Glauber dynamics of the Blume–Capel model on the Lieb lattice

Every site of the Lieb lattice (each corner site has 4 neighbours; each edge site has 2 neighbours) has a spin +, 0 or −. A configuration's weight has a factor 3/2 per bond that is ++ or −− (its inverse if +−) and 1/2 per nonzero spin. At rate 1 each site is redrawn given the rest. Bound the generator's least nonzero decay rate Δ, for all large periodic systems whose sides are multiples of 6 cells.

All bounds and ranges are rounded outwards (lower limits down, upper ones up). The percentage width comes from the printed bounds.

Dobrushin's bound. A one-site difference between two coupled copies heals at rate 1. It spreads to a neighbour no faster than its influence, the total variation by which it changes that neighbour's law. So Δ ≥ 1 − Σ influence. Throughout, outside neighbours are treated as independent, even if shared or adjacent, which only adds cases. A site's law, as one neighbour (the partner) changes, with one row for each value of its odds, up to symmetry:
other neighbours | odds +:0:− without the partner | odds if the partner is +, 0, − | influence (decimals rounded up)
corner site:
+0− | 1:2:1 | 9:12:4, 1:2:1, 4:12:9 | 1/5
++− | 9:12:4 | 81:72:16, 9:12:4, 1:2:1 | 155/676
++0 | 81:72:16 | 729:432:64, 81:72:16, 9:12:4 | 288/1225
+++ | 729:432:64 | 6561:2592:256, 729:432:64, 81:72:16 | 0.2181
edge site:
0 | 1:2:1 | 9:12:4, 1:2:1, 4:12:9 | 1/5
+ | 9:12:4 | 81:72:16, 9:12:4, 1:2:1 | 155/676
With the largest influences rounded up, weighting corner and edge sites 7:5 multiplies each term by the neighbour's weight over the site's, and 1 − max((20/7)·155/676, (14/5)·0.2352) gives Δ ≥ 0.341.

Pairs. Minus the generator is a sum H of projectors hₓ = 1 − (conditional average over site x), which commute unless adjacent, so H² ≥ H + Σ{h,h′} over bonds. Also {h,h′} ≥ −c(th + h′/t) for any t > 0, with c the two sites' maximal correlation given the rest. The largest distinct values:
their odds without each other | joint weights | c²
81:72:16, 1:2:1 | [[729,972,324], [432,864,432], [64,192,144]] | 0.0342
81:72:16, 4:12:9 | [[729,1458,729], [432,1296,972], [64,288,324]] | 0.0338
9:12:4, 9:12:4 | [[81,72,16], [72,96,32], [16,32,16]] | 0.0364
9:12:4, 1:2:1 | [[81,108,36], [72,144,72], [16,48,36]] | 0.0384
9:12:4, 4:12:9 | [[81,162,81], [72,216,162], [16,72,81]] | 0.0375
1:2:1, 1:2:1 | [[9,12,4], [12,24,12], [4,12,9]] | 1/25
So c ≤ 1/5. Then weighting corner and edge sites 7:5 multiplies each term by the neighbour's weight over the site's, and 1 − max((20/7)·1/5, (14/5)·1/5) gives Δ ≥ 3/7.

Clusters. A semidefinite program shares the products in H² among the bonds and the connected sets of k sites, so that each set's Σb{h,h′} + Σah is ≥ 0 for every boundary. Then Δ ≥ 1 − Σa, summed over the sets that contain a site.
k | shapes | boundary cases | Δ ≥ (each a constant) | Δ ≥ (each a depends on the neighbours) | unknowns in the latter | seconds
2 | 1 | 21 | 0.434 | 0.450 | 30 | 0.04
3 | 2 | 79 | 0.440 | 0.4546 | 100 | 1
Without the positive products of non-neighbours, k = 3 gives 0.4540.

Upper bound. Δ ≤ ⟨H²⟩/⟨H⟩ for any test function. Take Σεₓuₓ, with u = 1, 0, −1 on +, 0, − and ε of one sign, of size 3:2 on corner and edge sites. With dₓ = hₓuₓ, the ratio is 1 + 2Σ_bonds Re(ε*ε′)⟨dd′⟩/Σ_sites |ε|²⟨d²⟩. Each average lies between its extremes over all boundary conditions of a surrounding patch:
patch | ⟨d²⟩ corner | ⟨d²⟩ edge | ⟨dd′⟩ | Δ ≤
6 sites (0.03 s) | 0.45 to 0.461 | 0.473 to 0.48 | −0.0901 to −0.0875 | 0.475
10 sites (0.06 s) | 0.455 to 0.46 | 0.477 to 0.479 | −0.09 to −0.0888 | 0.466
12 sites (0.2 s) | 0.456 to 0.459 | 0.4778 to 0.4786 | −0.0898 to −0.0892 | 0.4621
Per cell, the last is 1 + (−48·0.0892)/(9·0.459 + 8·0.4786). So 0.4546 ≤ Δ ≤ 0.4621, a width of 1.6% of the upper bound.